Quantum bond vibrations in a C₉H₉⁻ skeleton with one seven-membered ring

In a Su–Schrieffer–Heeger model without Coulomb terms, 10 π electrons in all, each of spin ½, move on 9 carbon atoms, bonded along 1–2–3–4–5–6–7–8–2, 6–9. The one-electron matrix h has −t on each of the 9 bonds, and each t is the coordinate of its own untruncated oscillator, with the potential (t − 1)²/κ and the quantum ω. In units of an unstrained bond's hopping, κ = 1 and ω = 0.1. Enclose the ground energy E, counted from the free oscillators' zero-point energy.

Bounds are rounded outwards (lower ones down, upper ones up), and both terms of a bond's energy are rounded so as to lower it. The tables' gaps come from the printed numbers.

At t = 1, det(x + h) = x(x + 2)(x² − x − 1)(x⁵ − x⁴ − 5x³ + 4x² + 4x − 2). The occupied Hückel levels are −2.152, −1.618, −1.268, −0.421, 0, which before rounding give −10.917. A Lewis structure that doubles 2–3, 4–5, 6–9, 7–8, at t = 2, gives E ≤ −4·3 = −12.

At any geometry the electrons' energy is at least −tr|X| + μ, with X = h − μ, and tr|X| ≤ tr(A + XA⁻¹X)/2 for every matrix A > 0. That is quadratic in the t's, so H lies above a set of softened harmonic oscillators. For μ = 0 and a diagonal A, each atom adds −A/2. A bond gains −ct², with c the mean of 1/A on its two atoms, and its ground energy is −c/(1 − κc) + (ω/2)(√(1 − κc) − 1).
A = 2.4, as in McClelland's bound, gives E ≥ −9·1.2 − 9(0.7143 + 0.0119) = −17.3358. Better, take A = 1.8 on the two atoms with one bond, 2.4 on the five atoms with two bonds and 2.9 on the two atoms with three bonds:
two bonds of type 1–3: c = 235/522, 1 − κc = 287/522, energy −0.8189 − 0.013
three bonds of type 2–2: c = 5/12, 1 − κc = 7/12, energy −0.7143 − 0.0119
four bonds of type 2–3: c = 265/696, 1 − κc = 431/696, energy −0.6149 − 0.0107
So E ≥ −(2·1.8 + 5·2.4 + 2·2.9)/2 − 2·0.8319 − 3·0.7262 − 4·0.6256 = −17.0448.

From above, relaxing the bonds to t = 1 + κp, with p the bond order, moves the levels to −3.38, −2.53, −2.18, −0.99, 0, at an elastic cost of 3.655. From the unrounded levels, that determinant gives E ≤ −14.493, and mixing in states with one phonon and one electron–hole pair gives E ≤ −14.532 (10 ms). The unrounded levels' HOMO–LUMO gap goes from 0.618 to 1.294. The tables give upper minus lower bound relative to the upper bound's gain over Hückel, here 3.615. The choice A = |X|, with μ at the Fermi level, makes the inequality exact at one geometry. At the relaxed one its diagonal is 1.63, 2.56, 1.96, 2.24, 1.96, 2.56, 2.13, 2.13, 1.63. The first two rows are worked above, and each later bound is a separate certificate with a full matrix A.
A | E ≥ | gap
a number | −17.3358 | 78%
by number of bonds | −17.0448 | 70%
|X| with every t ≈ 1.60 | no bound: the oscillators are unstable | undefined
|X| at the relaxed geometry | −14.704 | 4.8%
optimized (30 ms) | −14.693 | 4.5%

At the relaxed geometry the comparison potential touches the true one and is convex, so for classical nuclei that geometry is the global minimum (to 10⁻⁶ in energy). The optimized A leaves frequencies of 0.33, 0.43, 0.47, 0.47, 0.58, 0.63, 0.72, 0.76, 0.78 times ω. Against the determinant it loses 0.200, 3.9% of that in the potential's minimum and 96.1% in zero-point energy, while the phonon admixture gains 0.039. Uncertified:
bonds | Hückel p | relaxed t | mean t in the lower bound
1–2, 6–9 | 0.73 | 1.82 | 1.80
2–3, 5–6 | 0.50 | 1.45 | 1.45
2–8, 6–7 | 0.42 | 1.32 | 1.33
3–4, 4–5 | 0.66 | 1.67 | 1.66
7–8 | 0.83 | 1.90 | 1.87

one change | range of relaxed t | E ≥, relaxed A | E ≥, optimized A | E ≤ | gap
ω = 0.03 | as above | −14.557 | −14.556 | −14.505 | 1.4%
ω = 0.3 | as above | −15.123 | −15.056 | −14.601 | 12%
ω = 0.5 | as above | −15.542 | −15.389 | −14.659 | 20%
ω = 1 | as above | −16.590 | −16.148 | −14.777 | 36%
κ = 0.1 | 1.04 to 1.08 | −11.295 | −11.294 | −11.273 | 5.9%
κ = 0.2 | 1.08 to 1.17 | −11.671 | −11.670 | −11.630 | 5.6%
κ = 0.3 | 1.12 to 1.26 | −12.048 | −12.046 | −11.988 | 5.4%
κ = 1.2 | 1.36 to 2.09 | unstable | −15.458 | −15.270 | 4.3%
κ = 1.5 | 1.42 to 2.38 | unstable | −16.618 | −16.385 | 4.3%